A waveguide of width 3 with one bulge

x | 0 | 2 | 8 | 9 | 13 | 15 | 19
ceiling | 3 | 2 | 4 | 6 | 6 | 4 | 3
floor | 0 | 0 | 0 | 0 | 0 | 0 | 0

Two hard walls run straight between these heights, and level beyond them. Bound the eigenvalues λₙ of −∇² below the continuum.

Bounds are rounded outwards (lower ones down, upper ones up), and all levels with the potential V are rounded down. Gaps and percentages come from the printed numbers.

The continuum's edge is π²/9 = 1.096623. A cross-section of width w costs at least V = π²/w², so the lowest level of −f″ + Vf is a lower bound. Trial states f(x) times the local transverse ground state instead see W = V + (π²(a² + ab + b²)/3 + (a − b)²/4)/w², where a and b are the floor's and ceiling's slopes. So every level of −f″ + Wf is an upper bound (Born–Huang).

x | w | a, b | Ww²
0 to 2 | 3 to 2 | 0, −1/2 | 13π²/12 + 1/16 = 10.75
2 to 8 | 2 to 4 | 0, 1/3 | 28π²/27 + 1/36 = 10.26
8 to 9 | 4 to 6 | 0, 2 | 7π²/3 + 1 = 24.03
9 to 13 | 6 | 0, 0 | π² = 9.870
13 to 15 | 6 to 4 | 0, −1 | 4π²/3 + 1/4 = 13.41
15 to 19 | 4 to 3 | 0, −1/4 | 49π²/48 + 1/64 = 10.09

At the energy edge − κ², the solution that decays on the left starts with f′/f = κ. By Sturm, a level lies lower exactly if f has a node or ends with f′/f < −κ. In unit steps, integrate with each step's least V at κ = 0.86, and with its largest W at κ = 0.78. The integration carries unrounded values.

to x | w there | least V | f′/f | largest W | f′/f
1 | 5/2 | 1.097 | 0.860 | 1.721 | 1.069
2 | 2 | 1.579 | 1.076 | 2.689 | 1.459
3 | 7/3 | 1.813 | 1.194 | 2.566 | 1.442
4 | 8/3 | 1.388 | 1.037 | 1.885 | 1.204
5 | 3 | 1.097 | 0.889 | 1.443 | 1.006
6 | 10/3 | 0.888 | 0.763 | 1.140 | 0.844
7 | 11/3 | 0.734 | 0.654 | 0.924 | 0.704
8 | 4 | 0.617 | 0.558 | 0.763 | 0.581
9 | 6 | 0.274 | 0.300 | 1.502 | 0.937
10 | 6 | 0.274 | 0.164 | 0.274 | 0.351
11 | 6 | 0.274 | 0.068 | 0.274 | 0.087
12 | 6 | 0.274 | −0.017 | 0.274 | −0.131
13 | 6 | 0.274 | −0.103 | 0.274 | −0.421
14 | 5 | 0.274 | −0.211 | 0.536 | −0.638
15 | 4 | 0.395 | −0.220 | 0.838 | −0.760
16 | 15/4 | 0.617 | 0.025 | 0.718 | −1.862
17 | 7/2 | 0.702 | 0.327 | 0.824 | node
18 | 13/4 | 0.806 | 0.559 | 0.955 | –
19 | 3 | 0.934 | 0.711 | 1.121 | –

The first ends above −0.86 with no node, so no level is below 0.3570. The second has a node, so λ₁ ≤ 0.4883. These and finer steps give these levels, where with V only the first is a bound:

step | levels with V | with W
1 | 0.3740, 0.6329, 0.9148 | 0.4844, 0.9053
1/4 | 0.3890, 0.6734, 0.9552 | 0.4536, 0.8292, 1.0546
1/32 | 0.3943, 0.6872, 0.9680 | 0.4464, 0.8090, 1.0374

Cutting off a lead 1.5 widths down with a Robin wall of coefficient κ leaves a tail that costs at least its threshold minus κ². So λₙ is at least the smaller of that and the cut region's n-th level, which finite elements bound by Lehmann–Goerisch. The same functions, with tails that decay at the rate κ, give upper bounds. Binding is the edge minus the upper bound.

n | κ | lower | upper | binding/edge | gap/binding
1 | 0.8168 | 0.429177 | 0.429179 | 60.9% | 0.00030%
2 | 0.5856 | 0.753509 | 0.753512 | 31.3% | 0.00087%
3 | 0.3483 | 0.975218 | 0.975220 | 11.1% | 0.0016%

Neumann cuts at x = 0 and 19 leave level 4 at or above 1.158, so exactly three levels lie below the edge. Of the binding energies of the first three, in steps of 1/32, V gives 105%, 119% and 106%, and W gives 97%, 84% and 49%.